Band bottom of a tetragonal array of antidots with space group P4/nmm

A particle in the infinite continuum has H = −∇²/(4π²) + V. The cell is spanned by perpendicular vectors of lengths 1, 1 and 0.8. With centres in fractional coordinates, V = 10 in balls of radius 0.16 centred at (0, 1/4, 0.85), (0, 3/4, 0.15), (1/4, 0, 0.85), (1/4, 1/2, 0.85), (1/2, 1/4, 0.85), (1/2, 3/4, 0.15), (3/4, 0, 0.15) and (3/4, 1/2, 0.15); and V = 0 elsewhere. Bound its least energy E₀.

Bounds are rounded outwards (lower ones down, upper ones up), and each term in a sum's upper bound is rounded up. Percentage widths come from the printed numbers.

The balls fill f = 8×(4π/3)×0.16³/0.8 ≈ 0.171573 of the cell. So ⟨V⟩ ≈ 1.7157, its variance is σ² ≈ 14.2136, and 0 ≤ E₀ ≤ 1.72. Wave vectors are listed in the reciprocal basis, so exp(2πi G·r) is periodic for integers G = (h, j, l), and |G|² = h² + j² + 1.5625l². The ground state is periodic, and every wave but the constant has kinetic energy t = |G|² ≥ 1. Temple's bound fails, since 1 doesn't exceed ⟨V⟩. Capping all those t at 1 lowers H to 1 + V minus the projector on the constant. So E is a lower bound if 1 + V − E is positive, with harmonic mean at least 1. At E = 0.15 that mean is 1/(0.171573/10.85 + 0.828427/0.85) ≈ 1.010.

The Fourier coefficients are V(G) = V f F S, where F = 3(sin x − x cos x)/x³ at x = 2π|G| × radius, and S is the mean of exp(−2πi G·r) over the centres. Let w sum |V(G)|² over a set of equivalent G, so that by Parseval the w total σ². Among the first shells, it vanishes for (1, 0, 0), (1, 1, 0), (1, 1, 1), (2, 0, 0), (2, 1, 0) and (2, 0, 1). Off the constant, H ≥ t, so by the Schur complement any E below 1 with Σ w/(t − E) ≤ ⟨V⟩ − E is a lower bound. Try E = −0.97, with F and w calculated from unrounded values:

G | count | t | x | F | S | w | w/(t + 0.97) ≤
(0, 0, 1) | 2 | 1.5625 | 1.26 | 0.851 | 0.588 | 1.472 | 0.582
(1, 0, 1) | 8 | 2.5625 | 1.61 | 0.764 | 0.405 | 2.248 | 0.637

The remaining 10.4936, or 74% of σ², has t ≥ 6.25 and adds at most 1.454. The total, 2.673, is under ⟨V⟩ − E ≥ 2.685, so E₀ ≥ −0.97, which is worse than 0.15, and even than min V.

Now keep all waves below t = Λ, and write [g] for a function's matrix in them. Schur's bound subtracts ([V²] − [V]²)/(Λ − E) from [V]. Capping the kinetic energy at Λ replaces [V] by [1/(Λ + V − E)]⁻¹ − Λ + E, since a positive g is at least [1/g]⁻¹. Either way, E is a lower bound if t plus that matrix has no eigenvalue below E.

waves | Λ | Ritz (upper) | Schur | capped | width/(⟨V⟩ − E₀) | time
1 | 1 | 1.72 | −2.43 | 0.15 | 141% | 4 ms
19 | 3.56 | 0.72 | −0.86 | 0.40 | 29% | 5 ms
47 | 6.25 | 0.72 | 0.01 | 0.49 | 21% | 8 ms
153 | 13 | 0.613 | 0.517 | 0.554 | 5.3% | 36 ms
395 | 24.25 | 0.608 | 0.566 | 0.576 | 2.9% | 0.3 s
1011 | 45 | 0.599 | 0.585 | 0.587 | 1.1% | 2.8 s

So 0.587 ≤ E₀ ≤ 0.599. The table's percentages take ⟨V⟩ − E₀ as 1.1167. From 153 waves on, the width falls about as Λ^−1.3. The Ritz state has kinetic energy 0.40, and 2.0% of its weight in the balls, which fill 17%.

Second-order perturbation theory has Σw/t ≈ 0.942 + 0.877, plus at most 1.679. Its energy, in [−1.79, −0.10], is provably too low.

At other strengths:

V scaled by | ⟨V⟩ | capped, one wave | E₀ from 395 waves
−1 | −1.72 | −9.19 | [−5.39, −5.15]
0.25 | 0.43 | 0.12 | [0.295, 0.301]
1 | 1.72 | 0.15 | [0.576, 0.608]
4 | 6.86 | 0.16 | [0.750, 0.850]